3-state Potts model on the stacked triangular lattice, with J₁, J₂, J₃′ and J₄

The infinite stacked triangular lattice consists of the integer points (x, y, z), with metric R² = x² + xy + y² + 2z². Each site has one of 3 colours s, and H = Σ J δ(sᵢ, sⱼ), counting each pair once, with couplings labelled by symmetry class.

class | R² | example | pairs per site
1 | 1 | (0,0,0) to (1,0,0) | 3
2 | 2 | (0,0,0) to (0,0,1) | 1
3′ | 3 | (0,0,0) to (1,1,0), Δz = 0 | 3
4 | 4 | (0,0,0) to (2,0,0) | 3

Bound the ground-state energy per site, E₀, for (J₁, J₂, J₃′, J₄) = (10, 1, 3, 1), (3, 1, 1, −1), (−6, 2, 3, 2) and (8, −2, 1, −2).

With spatial averages P = ⟨δ(sᵢ, sⱼ)⟩, the energy per site is E = 3J₁P₁ + J₂P₂ + 3J₃′P₃′ + 3J₄P₄. An inequality that holds in every state of a small cluster can be averaged over all the cluster's symmetry images. That makes it a linear constraint on these moments in any configuration, periodic or not. Below, a, b, c, … are the values on a cluster's sites, in order, and brackets give the classes of their pairs. Each step adds a constraint that the last optimum violates, and minimizes E again. The steps were picked from a wider search, with the final certificate known.

For (10, 1, 3, 1), E = 30P₁ + P₂ + 9P₃′ + 3P₄. Term by term, E ≥ 0 at the moments (P₁, P₂, P₃′, P₄) = (0, 0, 0, 0).
On the rhombus a (0,0,0), b (1,0,0), c (0,1,0), d (1,1,0) [ab, ac, bc, bd, cd in class 1; ad in 3′], unit weights give ⟨Σ N²⟩ = 4 + 10P₁ + 2P₃′ ≥ 4+1+1, or L₁ = −1 + 5P₁ + P₃′ ≥ 0. Here N is the total weight of the sites of one colour, and 3 integers with a given sum have the least Σ N² when as equal as possible. It was −1 at the last optimum; now linear programming gives E ≥ 6 at (1/5, 0, 0, 0).
On the 4-site cluster a (1,−1,0), b (0,0,0), c (2,0,0), d (0,1,0) [ab, bd in 1; ac, ad, cd in 3′; bc in 4], unit weights give ⟨Σ N²⟩ = 4 + 4P₁ + 6P₃′ + 2P₄ ≥ 4+1+1, or L₂ = −1 + 2P₁ + 3P₃′ + P₄ ≥ 0. It was −3/5; now E ≥ 87/13 at (2/13, 0, 3/13, 0).
On a (0,0,0), b (1,0,0), c (2,0,0), d (0,2,0) [ab, bc in 1; bd in 3′; ac, ad, cd in 4], unit weights give ⟨Σ N²⟩ = 4 + 4P₁ + 2P₃′ + 6P₄ ≥ 4+1+1, or L₃ = −1 + 2P₁ + P₃′ + 3P₄ ≥ 0. It was −6/13; now E ≥ 7 at (1/6, 0, 1/6, 1/6).
On a (0,0,0), b (1,0,0), c (2,0,0), d (0,1,0), e (1,1,0) [ab, ad, bc, bd, be, ce, de in 1; ae, cd in 3′; ac in 4], unit weights give ⟨Σ N²⟩ = 5 + 14P₁ + 4P₃′ + 2P₄ ≥ 4+4+1, or L₄ = −2 + 7P₁ + 2P₃′ + P₄ ≥ 0. It was −1/3; now E ≥ 39/5 at (1/5, 0, 0, 3/5).
On the centred triangle a (1,−1,0), b (−1,0,0), c (0,0,0), d (0,1,0) [ac, bc, cd in 1; ab, ad, bd in 3′], unit weights give ⟨Σ N²⟩ = 4 + 6P₁ + 6P₃′ ≥ 4+1+1, or L₅ = −1 + 3P₁ + 3P₃′ ≥ 0. It was −2/5; now E ≥ 8 at (1/6, 0, 1/6, 1/2).
On the centred hexagon a (1,0,0), b (2,0,0), c (0,1,0), d (1,1,0), e (2,1,0), f (0,2,0), g (1,2,0) [ab, ac, ad, bd, be, cd, cf, de, df, dg, eg, fg in 1; ae, af, bc, bg, cg, ef in 3′; ag, bf, ce in 4], weights 1, 1, 1, 2, 1, 1, 1 give ⟨Σ N²⟩ = 10 + 36P₁ + 12P₃′ + 6P₄ ≥ 9+9+4, or L₆ = −2 + 6P₁ + 2P₃′ + P₄ ≥ 0. It was −1/6; now E ≥ 17/2 at (1/6, 0, 1/6, 2/3).
The certificate is E − 17/2 = (9/4)L₁ + (1/4)L₅ + 3L₆ + P₂, in which no term is negative. From above, a search of periodic cells suggests colour 1 where 6x + y + 6z ≡ 0, 1, 3, 10 mod 12; colour 2 for 6, 8, 9, 11; otherwise colour 3 (12-site cell). Per cell 6 of 36, 0 of 12, 6 of 36 and 24 of 36 pairs are alike, which matches the optimum, so E₀ = 17/2.
Relative to the ordering energy (a uniformly random configuration’s energy minus this one’s), 43/3 − 17/2 = 35/6, the gap went 146%, 43%, 31%, 26%, 12%, 8.6%, 0, and dropping one constraint reopens it to 17% (L₁), 1.7% (L₅) or 8.6% (L₆). For general couplings the multipliers are (3J₁ − 3J₃′ − 12J₄)/4 on L₁, (5J₃′ − J₁ − 4J₄)/4 on L₅, 3J₄ on L₆ and J₂ on P₂. Varying J₃′ alone, the proof holds for 14/5 ≤ J₃′ ≤ 6. Below 14/5 the structure is beaten by colour 1 where x − y − z ≡ 0 mod 3; colour 2 for 1; otherwise colour 3 (3-site cell), with moments (0, 0, 1, 0).

For (3, 1, 1, −1), E = 9P₁ + P₂ + 3P₃′ − 3P₄. With L₁ to L₆, E ≥ −1 at (1/6, 0, 1/6, 1).
The certificate is E + 1 = (3/2)L₁ + (1/2)L₅ + P₂ + 3(1 − P₄). Take colour 1 at (0,0,0); colour 2 at (0,1,0); otherwise colour 3, with periods (1,0,1), (1,0,−1), (0,2,0) (4-site cell). Per cell 2 of 12, 0 of 4, 2 of 12 and 12 of 12 pairs are alike, which matches the optimum, so E₀ = −1.
Relative to the ordering energy, 10/3 + 1 = 13/3, dropping one constraint reopens the gap to 12% (L₁) or 4.6% (L₅). As P₁ = 1/6 + (1/4)L₁ − (1/12)L₅, any configuration within ε of E₀ has 1/6 − (1/6)ε ≤ P₁ ≤ 1/6 + (1/6)ε.

For (−6, 2, 3, 2), E = −18P₁ + 2P₂ + 9P₃′ + 6P₄. With L₁ to L₆, E ≥ −18 at (1, 0, 0, 0).
On (0,0,0), (1,0,0), (1,1,0) [ab, bc in 1; ac in 3′], weights 1, −1, 1 give ⟨Σ N²⟩ = 3 − 4P₁ + 2P₃′ ≥ 1, or L₇ = 1 − 2P₁ + P₃′ ≥ 0. It was −1; now E ≥ −9 at (1, 0, 1, 0).
On (0,0,0), (1,0,0), (2,0,0) [ab, bc in 1; ac in 4], weights 1, −1, 1 give ⟨Σ N²⟩ = 3 − 4P₁ + 2P₄ ≥ 1, or L₈ = 1 − 2P₁ + P₄ ≥ 0. It was −1, but (1/2, 0, 0, 0) still reaches −9.
On the sites of L₅, weights 1, 1, −1, 1 give ⟨Σ N²⟩ = 4 − 6P₁ + 6P₃′ ≥ 1+1, or L₉ = 1 − 3P₁ + 3P₃′ ≥ 0. It was −1/2; now E ≥ −15/2 at (1/2, 0, 1/6, 0).
On the sites of L₃, weights 1, −1, 1, 1 give ⟨Σ N²⟩ = 4 − 4P₁ − 2P₃′ + 6P₄ ≥ 1+1, or L₁₀ = 1 − 2P₁ − P₃′ + 3P₄ ≥ 0. It was −1/6; now E ≥ −22/3 at (5/9, 0, 2/9, 1/9).
On a (0,0,0), b (1,0,0), c (2,0,0), d (0,1,0), e (1,1,0), f (2,1,0), g (0,2,0), k (1,2,0), l (2,2,0), with [ab] for δ(a, b), add these lines, whose means follow the arrows:
  −([ab] + [ad] + [bc] + [be] + [cf] + [de] + [dg] + [ef] + [ek] + [fl] + [gk] + [kl]) → −12P₁
  [ae] + [bf] + [dk] + [el] → 4P₃′
  [ac] + [ag] + [cg] + [cl] + [gl] → 5P₄
Over 3⁹ states the least sum is −5, so L₁₁ = 5 − 12P₁ + 4P₃′ + 5P₄ ≥ 0. It was −2/9; now E ≥ −64/9 at (13/27, 0, 4/27, 1/27).
On the sites of L₁₁, add:
  −2([ab] + [ad] + [bc] + [be] + [cf] + [de] + [dg] + [ef] + [ek] + [fl] + [gk] + [kl]) → −24P₁
  2([bf] + [dk]) + [ae] + [el] → 6P₃′
  3([ac] + [ag] + [cl] + [gl]) + 2[cg] → 14P₄
Over 3⁹ states the least sum is −10, so L₁₂ = 5 − 12P₁ + 3P₃′ + 7P₄ ≥ 0. It was −2/27; now E ≥ −78/11 at (17/33, 0, 2/11, 1/11).
The certificate is E + 78/11 = (18/11)L₉ + (9/11)L₁₁ + (3/11)L₁₂ + 2P₂. Take colour 1 where y + 2z ≡ 0, 1 mod 4; otherwise colour 2 (4-site cell). Per cell 8 of 12, 0 of 4, 4 of 12 and 4 of 12 pairs are alike, and the moments are (2/3, 0, 1/3, 1/3), so −78/11 ≤ E₀ ≤ −7. The gap, (3/11)·(1/3) = 1/11, comes from L₁₂ = 1/3. The search did not close it.
Relative to the ordering energy, −1/3 + 7 = 20/3, the gap went 165%, 30%, 30%, 7.5%, 5.0%, 1.7%, 1.4%, and dropping one constraint widens it to 12% (L₉), 3.0% (L₁₁) or 1.7% (L₁₂). The simpler choice of colour 1 where y − z ≡ 0 mod 3; colour 2 for 2; otherwise colour 3 (3-site cell) has moments (1/3, 0, 0, 1/3), so the certificate's nonzero terms are L₁₁ = 8/3 and L₁₂ = 10/3, and it lies (9/11)·(8/3) + (3/11)·(10/3) = 34/11 above the lower bound.

For (8, −2, 1, −2), E = 24P₁ − 2P₂ + 3P₃′ − 6P₄. With L₁ to L₁₂, E ≥ −5 at (0, 1, 1, 1).
On (0,0,0), (2,0,0), (0,1,0) [ac in 1; bc in 3′; ab in 4], weights 1, −1, 1 give ⟨Σ N²⟩ = 3 + 2P₁ − 2P₃′ − 2P₄ ≥ 1, or L₁₃ = 1 + P₁ − P₃′ − P₄ ≥ 0. It was −1; now E ≥ −7/2 at (1/6, 1, 1/6, 1).
The certificate is E + 7/2 = (9/2)L₁ + (3/2)L₁₃ + 2(1 − P₂) + (9/2)(1 − P₄). Take colour 1 at (0,0,0); colour 2 at (1,1,0); otherwise colour 3, with periods (0,0,1), (2,0,0), (0,2,0) (4-site cell). Per cell 2 of 12, 4 of 4, 2 of 12 and 12 of 12 pairs are alike, which matches the optimum, so E₀ = −7/2.
Relative to the ordering energy, 19/3 + 7/2 = 59/6, the gap went 15%, 0, and dropping one constraint reopens it to 5.1% (L₁) or 15% (L₁₃). For general couplings the multipliers are (J₁ + J₃′)/2 on L₁, (J₁ − 5J₃′)/2 on L₁₃, −J₂ on (1 − P₂) and (5J₃′ − J₁ − 6J₄)/2 on (1 − P₄). Varying J₂ alone, the proof holds for J₂ ≤ 0. Above 0 the structure is beaten by colour 1 at (0,0,0); colour 2 at (0,1,0); otherwise colour 3, with periods (1,0,1), (1,0,−1), (0,2,0) (4-site cell), with moments (1/6, 0, 1/6, 1).

The searches whose results were kept took 0.6 s.